Completing the square for LiH₈¹⁰⁺ as a centred square antiprism

Nucleus 1 (charge 3) is at (0,0,0); nuclei 2–5 (charge 1) are at height z = 0.72, 0.84 from the z axis, at azimuths 0°, 90°, 180° and 270°; nuclei 6–9 (charge 1) are at height z = −0.72, 0.84 from the z axis, at azimuths 45°, 135°, 225° and 315°. They are held fixed. An electron in ℝ³, at distances r₁, …, r₉ from them, has H = −½Δ − 3/r₁ − 1/r₂ − … − 1/r₉ in atomic units. We bound its ground energy E from below by an inequality that holds point by point.

Bounds are rounded outwards (lower ones down, upper ones up). Gaps, and the percentages of them closed, come from the printed numbers.

For any real vector field F, ‖∇ψ + Fψ‖² ≥ 0 shows that E is at least the infimum of W = V + ½div F − ½|F|², V being H's potential. With unit vectors uᵢ pointing away from the nuclei, div uᵢ = 2/rᵢ. So F = 3u₁ + u₂ + u₃ + u₄ + u₅ + u₆ + u₇ + u₈ + u₉ cancels V exactly, but reaches |F| = 11 far away and proves only E ≥ −60.5.

The point group D₄d makes the sites within {2–9} equivalent. The distances are
site | to 1 | to 2–9
1 | – | 1.11 (×8)
2 | 1.11 | 1.19 (×2), 1.58 (×2), 1.68, 2.12 (×2)

Keep those cusps but let F = Σ fᵢuᵢ weaken with tᵢ = rᵢ/(rᵢ + 1.2). Then V + ½div F = Σ [(fᵢ − Zᵢ)/rᵢ + ½uᵢ·∇fᵢ], Zᵢ being the charges. Tuning the coefficients, and then searching among round ones nearby, gives
f₁ = 3 − t₁ + 5.3t₁² + 3.6t₁(t₂+t₃+t₄+t₅+t₆+t₇+t₈+t₉),
f₂ = 1 − 3.1t₂ − 6.3t₂² + 2.1t₂t₁ + 3.1t₂(t₃+t₅) − 3.4t₂t₄ − 0.1t₂(t₆+t₉) − 0.2t₂(t₇+t₈),
and the others by symmetry. Far away every t is 1, so Σ fᵢ = 36.1 + 8×(−4.1) = 3.3 and W = −5.445. At some nearer points, in floating point, with W from the two rounded columns before it:
point | all tᵢ | all fᵢ | V + ½div F | ½F² | W
midway 1–2 | 0.32 0.32 0.46 0.52 0.46 0.51 0.57 0.57 0.51 | 7.65 −0.17 −1.09 −1.24 −1.09 −1.30 −1.67 −1.67 −1.30 | −7.780 | 3.626 | −11.406
midway 2–3 | 0.44 0.33 0.33 0.53 0.53 0.55 0.60 0.63 0.60 | 10.01 −0.24 −0.24 −1.27 −1.27 −1.39 −1.72 −1.86 −1.72 | −7.431 | 4.220 | −11.651
midway 2–6 | 0.39 0.40 0.49 0.59 0.56 0.40 0.56 0.59 0.49 | 9.19 −0.53 −1.21 −1.60 −1.63 −0.53 −1.63 −1.60 −1.21 | −7.100 | 4.597 | −11.697
midway 2–4 | 0.38 0.41 0.41 0.41 0.41 0.58 0.58 0.58 0.58 | 8.73 −0.69 −0.69 −0.69 −0.69 −1.67 −1.67 −1.67 −1.67 | −7.584 | 4.375 | −11.959
midway 2–7 | 0.21 0.47 0.43 0.51 0.53 0.43 0.47 0.53 0.51 | 5.97 −1.18 −0.92 −1.42 −1.50 −0.92 −1.18 −1.50 −1.42 | −7.509 | 4.455 | −11.964
At a nucleus W stays finite, but can depend on the direction of approach: −11.85 at 1 and −10.07 ± 1.85 at 2. The lowest value that a search finds is −11.971, at the distances 0.37, 1.2, 1.4, 1.2, 0.90, 1.3, 1.3, 0.93, 0.93 from the nuclei. Points prove nothing between them, so interval arithmetic covers space, up to symmetry, with about 300000 boxes, and proves W ≥ −11.98 in all of them and beyond. Hence E ≥ −11.98.

W is concave in the coefficients, so tuning them is a convex problem. The proved floors below come from unrounded coefficients, tuned with a penalty on their size and a margin far away to spare boxes; the last column is the optimum without those, on sample points and uncertified. If ten million boxes give no proof, the penalty is raised, and the table counts only the last try. Gaps are measured from the top of −11.718 ≤ E ≤ −11.696, which 18 Sturmian shells give in 2.8 s.
terms in fᵢ | coefficients | E ≥ | gap/(−E) | boxes | time | optimum
tᵢ | 2 | −13.6 | 16% | 2000 | 0.4 s | −13.4
up to tᵢ² | 4 | −13 | 11% | 10000 | 0.3 s | −12.9
up to tᵢ⁴ | 8 | −12.07 | 3.2% | 200000 | 0.7 s | −12.00
up to tᵢ², tᵢtⱼ | 10 | −11.82 | 1.1% | 3000000 | 28 s | −11.77
up to tᵢ³, tᵢtⱼ | 12 | −11.82 | 1.1% | 9000000 | 77 s | −11.77
up to tᵢ⁴, tᵢtⱼ, tᵢ²tⱼ, tᵢtⱼ² | 26 | −11.729 | 0.28% | 5000000 | 46 s | −11.715
Row 5's own tuning proved only −11.83, so it shows the floor of an earlier field in its family.

From the optimum −12.9, two more powers of tᵢ close 75% of the gap, and the products tᵢtⱼ instead close 94%. In the second row, 65% of the optimum's Lagrange multipliers sit within 0.06 of {2–9}, where W swings over −11.02 ± 1.91 with the direction. With the products that swing is ± 0.14. Leaving out one product and its symmetric partners lowers the optimum −11.77 to −11.94 for t₁t₂ (1.11 apart), −11.84 for t₂t₄ (1.68 apart) and −11.79 for t₂t₇ (2.12 apart), but widens the fourth row's optimal gap by under a fifth for t₂t₃ (1.19 apart) or t₂t₆ (1.58 apart).